Electrons at fillings 1/4, 2/5 and 2/3 of the n = 1 Landau level, with Yukawa repulsion

Spin-polarized electrons on the infinite plane are confined to the n = 1 Landau level, with ν particles per flux quantum. Lengths are in magnetic lengths ℓ, and energies in e²/ℓ. The pair potential is v(r) = exp(−0.4r)/r, with transform v̂(k) = 2π/√(k² + 0.16). The level's form factor is F = 1 − (1/2)x, with x = k². We bound ε, the least interaction energy per particle less the uniform mean field, in this projected model.

Bounds are rounded outwards: lower ones and their terms down, and upper ones (the trial states' energies) up. Gaps and percentages come from the printed numbers.

The guiding centres Rⱼ have a structure factor s = ⟨|Σⱼ exp(ik·Rⱼ)|²⟩/N ≥ 0, averaged over angles and without the mean density's peak. Write x = k² and [f] = ∫s f exp(−x/2) dx. A particle has on average aₘ = 2ν − 2(−1)ᵐ + [Lₘ] ≥ 0 partners of relative angular momentum m, with Laguerre's Lₘ(x). The statistics make aₘ = 0 for even m. Pairs of holes can't be negative in number either, so aₘ ≥ 8 − 4/ν for odd m. With U = (1 − (1/2)x)² v̂/(4π), ε = ε₀ + [U]/2, where ε₀ = −½∫U exp(−x/2) dx = −0.333296, rounded down. Since s ≥ 0, any W ≤ U has [W] ≤ [U]. A certificate is a W whose moment the constraints bound from below. Interval arithmetic proves each inequality for all x > 0.

Those are the pair constraints. For three-fermion operators O, ⟨O†O + OO†⟩ ≥ 0 gives matrix conditions on the same unknowns. T2 is for a pair with odd m and a hole with angular momentum j about it, up to some m + j. Its diagonal is aₘ/4 + [ψ] ≥ 1, where ψ = 2(i!/(i + l)!) xˡ Lᵢ⁽ˡ⁾(x)² exp(−x/2), i = min(m, j) and l = |m − j|. T1 is for three particles, up to some total angular momentum, and starts with 3a₁ + a₃ ≥ 16 − 16/(3ν).

ν = 1/4. Use T2 for m = 1 and j = 2, with ψ = x(2 − x)² exp(−x/2).
W = 0.0979L₀ + 0.0088L₁ + 0.0868L₂ + 0.0071L₃ + 0.0284ψ = 0.2006 − 0.2037x + 0.1081x²/2 − 0.0071x³/6 + 0.0284ψ ≤ U

x | 0.5 | 1 | 2 | 4 | 7.1 | 10.8 | 15
U | 0.3462 | 0.1161 | 0 | 0.2451 | 1.207 | 2.924 | 5.426
W | 0.1370 | 0.0670 | −0.0001 | 0.2364 | 1.206 | 2.922 | 5.352

So [W] = 0.366 − 0.4012ν + 0.0017a₁ + 0.0071a₃ + 0.0284(a₁/4 + [ψ] − 1), and ε ≥ −0.33330 + 0.13285 = −0.20045.

ν = 2/5. Use T2 for m = 1 and j = 2, with ψ = x(2 − x)² exp(−x/2). The optimum with pair constraints alone violates it, with a₁/4 + [ψ] = 0.705.
W = 0.0987L₀ + 0.0105L₁ + 0.0862L₂ + 0.0067L₃ + 0.0312ψ = 0.2021 − 0.203x + 0.1063x²/2 − 0.0067x³/6 + 0.0312ψ ≤ U

x | 0.5 | 1 | 1.9 | 4 | 6.4 | 12.3
U | 0.3462 | 0.1161 | 0.0009 | 0.2451 | 0.9449 | 3.757
W | 0.1411 | 0.0701 | 0.0008 | 0.2366 | 0.9448 | 3.755

So [W] = 0.20732 + 0.0058a₃ + 0.0312(a₁/4 + [ψ] − 1) + 0.0009(3a₁ + a₃ − 8/3), and ε ≥ −0.33330 + 0.10366 = −0.22964.

ν = 2/3. Use T2 for m = 1 and j = 2, with ψ = x(2 − x)² exp(−x/2). The optimum with pair constraints alone violates it, with a₁/4 + [ψ] = 0.884.
W = 0.0953L₀ + 0.00725L₁ + 0.0858L₂ + 0.0068L₃ + 0.029ψ = 0.19515 − 0.19925x + 0.1062x²/2 − 0.0068x³/6 + 0.029ψ ≤ U

x | 0.5 | 1 | 2 | 4 | 6.5 | 11.8 | 15
U | 0.3462 | 0.1161 | 0 | 0.2451 | 0.9808 | 3.471 | 5.426
W | 0.1341 | 0.0655 | −0.00002 | 0.2380 | 0.9803 | 3.466 | 5.370

So [W] = 0.1165 + 0.0068(a₃ − 2) + 0.029(a₁/4 + [ψ] − 1), and ε ≥ −0.33330 + 0.05825 = −0.27505.

Upper bounds come from Hartree–Fock states. Uniform occupation gives νε₀, and each density wave adds its direct energy less its exchange. Laughlin's 1/p state has aₘ = 0 for m < p, so its energy is at most the largest that the constraints then allow. One crystal that converged poorly is left out.

State | ν = 1/4 | ν = 2/5 | ν = 2/3
uniform occupation | −0.0833 | −0.1333 | −0.2221
stripes | −0.1558 (period 5.1) | −0.1978 (period 5) | −0.2569 (period 5)
triangular Wigner crystal | −0.1734 | −0.1970 | −0.2602 (of holes)
triangular crystal of 2-particle bubbles | −0.1475 | −0.2025 | −0.2585 (of holes)
Laughlin fluid | −0.0186 (1/3 with quasiholes) | – | –
triangular crystal of 3-particle bubbles | – | −0.1869 | −0.2449 (of holes)
domains of Laughlin's 1/3 and 2/3 | – | −0.1023 | −0.2280

Optimized lower bounds follow, first from the pair constraints up to a given m, and last with one group of them left out.

Constraints | ν = 1/4 | ν = 2/5 | ν = 2/3 | Time
s ≥ 0 alone | −0.3333 | −0.3333 | −0.3333 | –
m ≤ 1 | −0.3333 | −0.3333 | −0.3333 | 0.03 s
m ≤ 3 | −0.2021 | −0.2342 | −0.2769 | 0.04 s
m ≤ 5 | −0.1966 | −0.2340 | −0.2767 | 0.06 s
m ≤ 7 | −0.1966 | −0.2338 | −0.2764 | 0.05 s
m ≤ 11 | −0.1962 | −0.2335 | −0.2763 | 0.09 s
m ≤ 15 | −0.1957 | −0.2334 | −0.2762 | 0.1 s
m ≤ 19 | −0.1956 | −0.2334 | −0.2762 | 0.1 s
pairs and T1 to 15 | −0.1956 | −0.2306 | −0.2762 | 0.2 s
pairs and T2 to 4 | −0.1956 | −0.2294 | −0.2750 | 0.2 s
pairs and T2 to 10 | −0.1940 | −0.2233 | −0.2720 | 1.3 s
pairs and T1 to 15 and T2 to 16 | −0.1905 | −0.2207 | −0.2706 | 1.5 s
m ≤ 19 without the statistics' zeros | −0.1962 | −0.2338 | −0.2764 | –
m ≤ 19 without aₘ ≥ 0 | −0.2149 | −0.2386 | −0.2762 | –
m ≤ 19 without hole pairs | – | – | −0.2807 | –

With gaps relative to the best trial state's gain over uniform occupation:
At ν = 1/4, −0.1905 ≤ ε ≤ −0.1734 (19%); T1 and T2 close 23% of the gap that pairs leave.
At ν = 2/5, −0.2207 ≤ ε ≤ −0.2025 (26%); T1 and T2 close 41% of the gap that pairs leave.
At ν = 2/3, −0.2706 ≤ ε ≤ −0.2602 (27%); T1 and T2 close 35% of the gap that pairs leave.

The first amplitudes at the relaxations' optima are uncertified, and 0 means under 0.0005.

m | 1 | 3 | 5 | 7
pseudopotential Vₘ | 0.180 | 0.111 | 0.0521 | 0.0308
ν = 1/4: aₘ with pair constraints | 0 | 0 | 0.60 | 5.27
with T1 and T2 | 0 | 0 | 2.29 | 1.12
in the best trial state | 0.06 | 0.54 | 1.42 | 1.78
ν = 2/5: aₘ with pair constraints | 0.64 | 0 | 5.15 | 1.71
with T1 and T2 | 1.02 | 0.25 | 2.98 | 1.78
in the best trial state | 1.14 | 0.86 | 1.68 | 2.07
ν = 2/3: aₘ with pair constraints | 2.06 | 2.00 | 4.53 | 2.64
with T1 and T2 | 2.30 | 2.00 | 3.42 | 2.79
in the best trial state | 2.14 | 2.70 | 3.04 | 2.76